The cost of spin 17 in Ru¹⁰⁺

In atomic units and in the continuum, 34 electrons around a fixed charge 44 have H = Σ (pᵢ²/2 − 44/rᵢ) + Σ 1/rᵢⱼ, with 561 pairs. E is the lowest energy, and E′ the lowest with 34 spins up and 0 down (total spin 17). Bound Δ = E′ − E.

Final and intermediate bounds are rounded outwards (lower ones down, upper ones up), with their coefficients rounded in the safe direction. The percentage comes from the printed numbers.

1. Bare shells. Each spin has n² places at −968/n². Freely filled, the shells hold 2, 8, 18, 6. At spin 17 they hold 1, 4, 9, 16, 4 up. Without repulsion,
E ≥ −968·(2 + 8/4 + 18/9 + 6/16) = −6171,
E′ ≥ −968·(1 + 4/4 + 9/9 + 16/16 + 4/25) ≥ −4027.

2. Screened shells. Let v = δ/(e^(δr) − 1). Lowering the centrifugal 1/r² to v² + δv makes −44v solvable (Eckart), with levels −(44/n − nδ/2)²/2 for all ℓ < n. Once n²δ ≥ 88 a level counts as 0, which is higher. The two fillings give at least
S = −(44 − δ/2)² − 4(22 − δ)² − 9(44/3 − 3δ/2)² = −5808 + 616δ − 49δ²/2, if δ ≥ 11/2, which unbinds n = 4 and leaves 6 of the 34 at zero energy;
S′ = −(1/2)(44 − δ/2)² − 2(22 − δ)² − (9/2)(44/3 − 3δ/2)² − 8(11 − 2δ)² = −3872 + 660δ − 177δ²/4, if δ ≥ 3.52, which unbinds n = 5 and leaves 4 of the 34 at zero energy.
A cloud with potential Q(1/r − v) turns p²/2 − 44/r into Q/44 of the screened operator plus 1 − Q/44 of the bare one, and each is filled separately.

3. Onsager's inequality. The kernel (1 − e^(−μr))/r < 1/r is positive definite, and completing its square about a potential u(r)/r with u(0) = 0 gives Σ 1/rᵢⱼ ≥ Σ u(rᵢ)/rᵢ − ½∫(u′² + u″²/μ²)dr − 17μ. For u = Q(1 − rv) the integral term is Q²(δ + δ³/(5μ²))(15 − π²)/36, and (15 − π²)/36 < 1/7. The rows show each energy's best Q from a scan of integers, and one other.
Q = 34, μ = 1.6δ: E ≥ (17/22)S − (5/22)·6171 − (1156/7 + 1156/(35·1.6²) + 34·1.6/2)δ ≥ −5891 + 270.7δ − 18.94δ², at least −4924 for δ = 7.1.
Q = 38, μ = 1.7δ: E ≥ (19/22)S − (3/22)·6171 − (1444/7 + 1444/(35·1.7²) + 34·1.7/2)δ ≥ −5858 + 282.5δ − 21.16δ², at least −4916 for δ = 6.7.
Q = 34, μ = 1.6δ: E′ ≥ (17/22)S′ − (5/22)·4027 − (1156/7 + 1156/(35·1.6²) + 34·1.6/2)δ ≥ −3908 + 304.7δ − 34.20δ², at least −3230 for δ = 4.5.
Q = 38, μ = 1.7δ: E′ ≥ (19/22)S′ − (3/22)·4027 − (1444/7 + 1444/(35·1.7²) + 34·1.7/2)δ ≥ −3894 + 320.5δ − 38.22δ², at least −3223 for δ = 4.2.

4. Trial states. For this bound, take the fillings 1s² 2p⁶ 2s² 3d¹⁰ 3s² 3p⁶ 4f⁶ and 1s¹ 2p³ 2s¹ 3d⁵ 3s¹ 3p³ 4f⁷ 4s¹ 4p³ 4d⁵ 5g⁴, which needn't be the atom's own. Average over determinants and drop exchange. By Newton's theorem each pair repels by at most ⟨1/r⟩ of its later member, so each subshell sees a point charge Z* and can be hydrogenic. Within a nodeless one there is a further factor 1 − C(4n, 2n)/16ⁿ, at most 5/8 for 1s, 0.73 for 2p, 0.78 for 3d, 0.81 for 4f and 0.83 for 5g. Some combination of hydrogenic 3d and 4d is orthogonal to the 3d already chosen, and serves as 4d with energy at most −Z*²/32; likewise for 2s, 3s, 3p, 4s and 4p.
1s²: Z* = 44 − 5/16 = 43.6875, energy −2·43.6875²/2 ≤ −1908
2p⁶: Z* = 44 − 2 − 2.5·0.73 = 40.175, energy −6·40.175²/8 ≤ −1210
2s²: Z* = 44 − 8 − 0.5 = 35.5, energy −2·35.5²/8 ≤ −315
3d¹⁰: Z* = 44 − 10 − 4.5·0.78 = 30.49, energy −10·30.49²/18 ≤ −516
3s²: Z* = 44 − 20 − 0.5 = 23.5, energy −2·23.5²/18 ≤ −61
3p⁶: Z* = 44 − 22 − 2.5 = 19.5, energy −6·19.5²/18 ≤ −126
4f⁶: Z* = 44 − 28 − 2.5·0.81 = 13.975, energy −6·13.975²/32 ≤ −36
The sum gives E ≤ −4172.
1s¹ (1↑, 0↓): Z* = 44, energy −44²/2 = −968
2p³ (3↑, 0↓): Z* = 44 − 1 − 0.73 = 42.27, energy −3·42.27²/8 ≤ −670
2s¹ (1↑, 0↓): Z* = 44 − 4 = 40, energy −40²/8 = −200
3d⁵ (5↑, 0↓): Z* = 44 − 5 − 2·0.78 = 37.44, energy −5·37.44²/18 ≤ −389
3s¹ (1↑, 0↓): Z* = 44 − 10 = 34, energy −34²/18 ≤ −64
3p³ (3↑, 0↓): Z* = 44 − 11 − 1 = 32, energy −3·32²/18 ≤ −170
4f⁷ (7↑, 0↓): Z* = 44 − 14 − 3·0.81 = 27.57, energy −7·27.57²/32 ≤ −166
4s¹ (1↑, 0↓): Z* = 44 − 21 = 23, energy −23²/32 ≤ −16
4p³ (3↑, 0↓): Z* = 44 − 22 − 1 = 21, energy −3·21²/32 ≤ −41
4d⁵ (5↑, 0↓): Z* = 44 − 25 − 2 = 17, energy −5·17²/32 ≤ −45
5g⁴ (4↑, 0↓): Z* = 44 − 30 − 1.5·0.83 = 12.755, energy −4·12.755²/50 ≤ −13
The sum gives E′ ≤ −2742.

Result: Δ ≥ 4172 − 3223 = 949 and Δ ≤ 4916 − 2742 = 2174. So the ground state of Ru¹⁰⁺ has spin at most 16. The bare shells already prove this, with Δ ≥ 145. The interval from 949 to 2174 is 57.1% as wide as the bare value of Δ, which step 1 puts at 6171 − 4027 = 2144. A numerical mean field gives −4412 and −2918, so Δ ≈ 1494 (uncertified).